The second electron miniband of a nonpolar ZnO/MgZnO superlattice with eight layers in 12.2 nm

At zero in-plane momentum, an electron's envelope u(z) has H = −(d/dz) p (d/dz) + V, with p = (38.1/m) meV nm² for a relative mass m. These model layers repeat without end:

layer | material | d (nm) | V (meV) | m
1 | Mg0.3Zn0.7O | 1.2 | 420 | 0.3
2 | ZnO | 2 | 0 | 0.24
3 | Mg0.1Zn0.9O | 1.5 | 140 | 0.26
4 | Mg0.3Zn0.7O | 1 | 420 | 0.3
5 | Mg0.1Zn0.9O | 2 | 140 | 0.26
6 | Mg0.3Zn0.7O | 1 | 420 | 0.3
7 | ZnO | 2.5 | 0 | 0.24
8 | Mg0.1Zn0.9O | 1 | 140 | 0.26

Enclose miniband 2 for all Bloch vectors, in meV.

All bounds are rounded outwards (lower ones down, upper ones up). Widths, gaps and percentages come from the printed bounds.

A free (Neumann) cut lets u jump, so it can only lower the levels. A hard (Dirichlet) one forces u = 0, and can only raise them. Neither leaves any dependence on the Bloch vector. Cutting all eight interfaces leaves boxes with levels V + p(jπ/d)², from j = 0 if free and j = 1 if hard. Here p ≈ 127, 159, 146.54, 127, 146.54, 127, 159, 146.54 and pπ²/d² ≈ 870, 392, 643, 1253, 362, 1253, 251, 1446. Rounded outwards, the free levels start 0, 0, 140 and the hard ones 251, 392, 502.

Cutting through the middles of layers 1, 4 and 6 leaves three wells.

between layers | lowest free levels ≥ | lowest hard levels ≤
1 and 4 | 93.34, 277.89 | 114.23, 374.19
4 and 6 | 214.74 | 303.28
6 and 1 | 74.48, 263.86 | 95.87, 355.84

Sorted, these put miniband 2 in [93.34, 114.23] and miniband 3 above 214.74, which proves a gap between them.

Each level is certified by a count. A layer's solution with end values u and w gives ⟨H − E⟩ = a(u² + w²) − 2buw, where q = √(|E − V|/p), a = pq cot qd and b = pq/sin qd (hyperbolic if E < V). Adding these forms gives an exact Schur complement, a cyclic matrix in which neighbouring interfaces couple by −b (the last by +b if u is antiperiodic). So the levels below E number Σ ⌊qd/π⌋, over layers with E > V, plus that matrix's negative pivots (Wittrick–Williams).

By Floquet theory the bottom of miniband 2 is the second antiperiodic level. At E = 103.71, with p and q unrounded in the later columns:

layer | E − V | q | qd | a | b
1 | −316.29 | 1.5781 | 1.894 | 209.712 | 61.728
2 | 103.71 | 0.8083 | 1.617 | −5.872 | 128.446
3 | −36.29 | 0.4976 | 0.746 | 115.197 | 89.177
4 | −316.29 | 1.5781 | 1.578 | 218.251 | 86.398
5 | −36.29 | 0.4976 | 0.995 | 96.002 | 62.438
6 | −316.29 | 1.5781 | 1.578 | 218.251 | 86.398
7 | 103.71 | 0.8083 | 2.021 | −61.960 | 142.489
8 | −36.29 | 0.4976 | 0.498 | 158.440 | 140.660

From the interface before layer 1, the diagonal is 368.152, 203.840, 109.325, 333.448, 314.253, 314.253, 156.291, 96.480 and the corner entry 140.660. These rounded entries have pivots 368, 193, 24.1, 2.9, −2271, 316, 133, 1.5, of the same signs as the exact ones, so the count is 0 + 1 = 1 and the bottom is above 103.71.

The top of miniband 2 is the second periodic level. At E = 103.98:

layer | E − V | q | qd | a | b
1 | −316.02 | 1.5774 | 1.893 | 209.6379 | 61.7537
2 | 103.98 | 0.8093 | 1.619 | −6.1505 | 128.6260
3 | −36.02 | 0.4958 | 0.744 | 115.0714 | 89.2363
4 | −316.02 | 1.5774 | 1.577 | 218.1829 | 86.4246
5 | −36.02 | 0.4958 | 0.992 | 95.8427 | 62.5101
6 | −316.02 | 1.5774 | 1.577 | 218.1829 | 86.4246
7 | 103.98 | 0.8093 | 2.023 | −62.4579 | 142.8559
8 | −36.02 | 0.4958 | 0.496 | 158.3529 | 140.7029

From the interface before layer 1, the diagonal is 367.9908, 203.4874, 108.9209, 333.2543, 314.0256, 314.0256, 155.7250, 95.8950 and the corner entry −140.7029. These rounded entries have pivots 368, 193, 23.3, −9.2, 1125, 311, 132, −0.79, of the same signs as the exact ones, so the count is 0 + 2 = 2 and the top is below 103.98.

Bisecting on the same count gives the levels for each choice of cut:

cut at | bottom ≥ | top ≤ | excess over the last row's width | time
every interface | 0 | 392 | 1.5×10⁵% | –
every barrier | 93.34 | 114.23 | 7966% | 0.3 s
middle of layer 1 only | 95.0 | 111.6 | 6309% | 0.1 s on average
middle of layer 2 only | 83 | 230 | 5.7×10⁴% | –
middle of layer 3 only | 86.3 | 135.1 | 1.9×10⁴% | –
middle of layer 4 only | 101.88 | 105.97 | 1479% | –
middle of layer 5 only | 103.684 | 104.003 | 23% | –
middle of layer 6 only | 103.47 | 104.81 | 417% | –
middle of layer 7 only | 100 | 238 | 5.3×10⁴% | –
middle of layer 8 only | 102.2 | 112.7 | 3954% | –
no cut | 103.716 | 103.975 | – | 0.1 s

The free cut in layer 1 loses about 8.7 at the bottom. Adding γu² just after it and subtracting γu² just before it changes nothing in the uncut crystal, but makes the bound 100.886 at γ = 110, 103.673 at γ = 220 and 89.010 at γ = 450 meV nm. These γ are chosen from the uncut crystal's edge state, as about half, once and twice its p(du/dz)/u ≈ 224 there.

With no cut, the bottom is also at most 103.717 and the top at least 103.974, so the width lies in [0.257, 0.259]. Miniband 1 ends in [83.713, 83.714], so the gap below lies in [20.002, 20.004]. Miniband 3 starts in [237.947, 237.948], so the gap above lies in [133.972, 133.974].